Slowest relaxation of a stirred mixture of 4 species

N particles react by
2A ⇌ 2B, k = 1 forward, 9 back
A + C ⇌ B + C, k = 1 forward, 3 back
A + D ⇌ B + D, k = 1 forward, 3 back
at rates k·nn′/N, or k·n(n − 1)/N for like reactants. Bound the master equation's least nonzero decay rate Δ, over all compositions, as N → ∞.

All bounds are rounded outwards (lower ones down, upper ones up). The percentage width comes from the printed bounds.

Write dp/dt = −Hp/N. Detailed balance holds at A:B:C:D = 3:1:1:1, so H is similar to a sum of positive terms hᵢⱼ, one for each pair of particles. It conserves n(C) and n(D). Two particles: H = [[2,−18], [−2,18]] on AA,BB; H = [[1,−3], [−1,3]] on AC,BC; H = [[1,−3], [−1,3]] on AD,BD; and H = 0 on any other pair. So a pair term has norm 20.

Upper bounds. The fractions obey a′ = −2a² − ac − ad + 18b² + 3bc + 3bd, b′ = 2a² + ac + ad − 18b² − 3bc − 3bd, c′ = 0, d′ = 0. Near an equilibrium, linear observables are eigenfunctions up to an error of order 1/√N, so each nonzero eigenvalue x of the linearized dynamics is at least Δ. Among the species present, its matrix is minus the Jacobian. For absent species it is instead minus the rate matrix of one such particle in that background, which counts as lost when a reaction leaves two of them. A search for equilibria with low x gave these examples. By composition A:B:C:D,
0:0:1:0 has [[1,−3,0,0], [−1,3,0,0], [0,0,0,0], [0,0,0,0]], x³(x − 4) = 0, so Δ ≤ 4.
0:0:0:1 has [[1,−3,0,0], [−1,3,0,0], [0,0,0,0], [0,0,0,0]], x³(x − 4) = 0, so Δ ≤ 4.
0:0:1:1 has [[1,−3,0,0], [−1,3,0,0], [0,0,0,0], [0,0,0,0]], x³(x − 4) = 0, so Δ ≤ 4.
3:1:6:0 has [[9,−27,0,0], [−9,27,0,0], [0,0,0,0], [0,0,0,0]]/5, x³(5x − 36) = 0, so Δ ≤ 36/5.
3:1:0:6 has [[9,−27,0,0], [−9,27,0,0], [0,0,0,0], [0,0,0,0]]/5, x³(5x − 36) = 0, so Δ ≤ 36/5.
3:1:6:6 has [[3,−9,0,0], [−3,9,0,0], [0,0,0,0], [0,0,0,0]]/2, x³(x − 6) = 0, so Δ ≤ 6.

Lower bounds. H² sums products of pair terms that coincide (≥ 0), share one particle (T) or are disjoint (R ≥ 0). If T + tR ≥ κH for n particles and some fixed t, averaging over the n-subsets of N particles gives T + tR(n − 3)/(N − 3) ≥ κH(N − 2)/(n − 2). For large N the left side is at most H², so Δ ≥ κ/(n − 2). For n = 3, κ is the least generalized eigenvalue away from the zero mode. On the classes of connected states on which H acts, leaving out repeated spectra:
AAA,ABB: H = [[6,−18], [−6,18]], T = [[24,−72], [−24,72]], κ = 4
AAB,BBB: H = [[2,−54], [−2,54]], T = [[72,−1944], [−72,1944]], κ = 36
AAC,ABC,BBC: H = [[4,−3,−18], [−2,4,−6], [−2,−1,24]], T = [[10,6,−126], [4,12,−108], [−14,−18,234]], 5κ² − 56κ + 48 = 0, κ = (28 − 4√34)/5
So Δ ≥ 0.935.
For n = 4, t = 1, κ is the least generalized eigenvalue away from the zero mode. On the classes of connected states on which H acts, leaving out repeated spectra:
AAAA,AABB,BBBB: H = [[12,−18,0], [−12,20,−108], [0,−2,108]], T + R = [[120,−216,1944], [−144,432,−11664], [24,−216,9720]], κ² − 100κ + 864 = 0, κ = 50 − 2√409
AAAB,ABBB: H = [[6,−54], [−6,54]], T + R = [[240,−2160], [−240,2160]], κ = 40
AAAC,AABC,ABBC,BBBC: H = [[9,−3,−18,0], [−3,7,−6,−54], [−6,−2,25,−9], [0,−2,−1,63]], T + R = [[66,0,−234,324], [0,118,−60,−2646], [−78,−20,366,−648], [12,−98,−72,2970]], 45κ³ − 2924κ² + 39776κ − 102912 = 0, κ = 3.386
AACC,ABCC,BBCC: H = [[6,−6,−18], [−4,8,−12], [−2,−2,30]], T + R = [[40,−24,−216], [−16,80,−336], [−24,−56,552]], 3κ² − 76κ + 352 = 0, κ = (38 − 2√97)/3
ACCC,BCCC: H = [[3,−9], [−3,9]], T + R = [[24,−72], [−24,72]], κ = 8
So Δ ≥ 1.69.

Lower bounds on Δ as n grows. Knabe's version uses only the n-particle gap ε and the pair term's norm, and the other columns are κ/(n − 2):
n | largest matrix | gap ε of H ≥ | Knabe (ε − 20)/(n − 2) | t = 0 | t = 1 | t = 100 | seconds
3 | 3 | 6.202 | none | 0.935 | 0.935 | 0.935 | 0.05
4 | 4 | 8.81 | none | 1.44 | 1.69 | 2.63 | 0.08
5 | 5 | 11.66 | none | 1.77 | 2.17 | 2.92 | 0.1
7 | 7 | 17.64 | none | 2.06 | 2.62 | 2.98 | 0.2
10 | 10 | 26.68 | 0.835 | 2.25 | 2.80 | 2.99 | 0.4
15 | 15 | 41.71 | 1.67 | 2.39 | 2.89 | 2.99 | 0.9
25 | 25 | 71.73 | 2.24 | 2.50 | 2.94 | 2.99 | 2

So 2.99 ≤ Δ ≤ 4, a width of 25% of the upper bound. A worst state (uncertified) at n = 25, t = 100 has mean composition 72:24:4:≈0%, against 0:0:100:0% for the nearest tied best equilibrium above.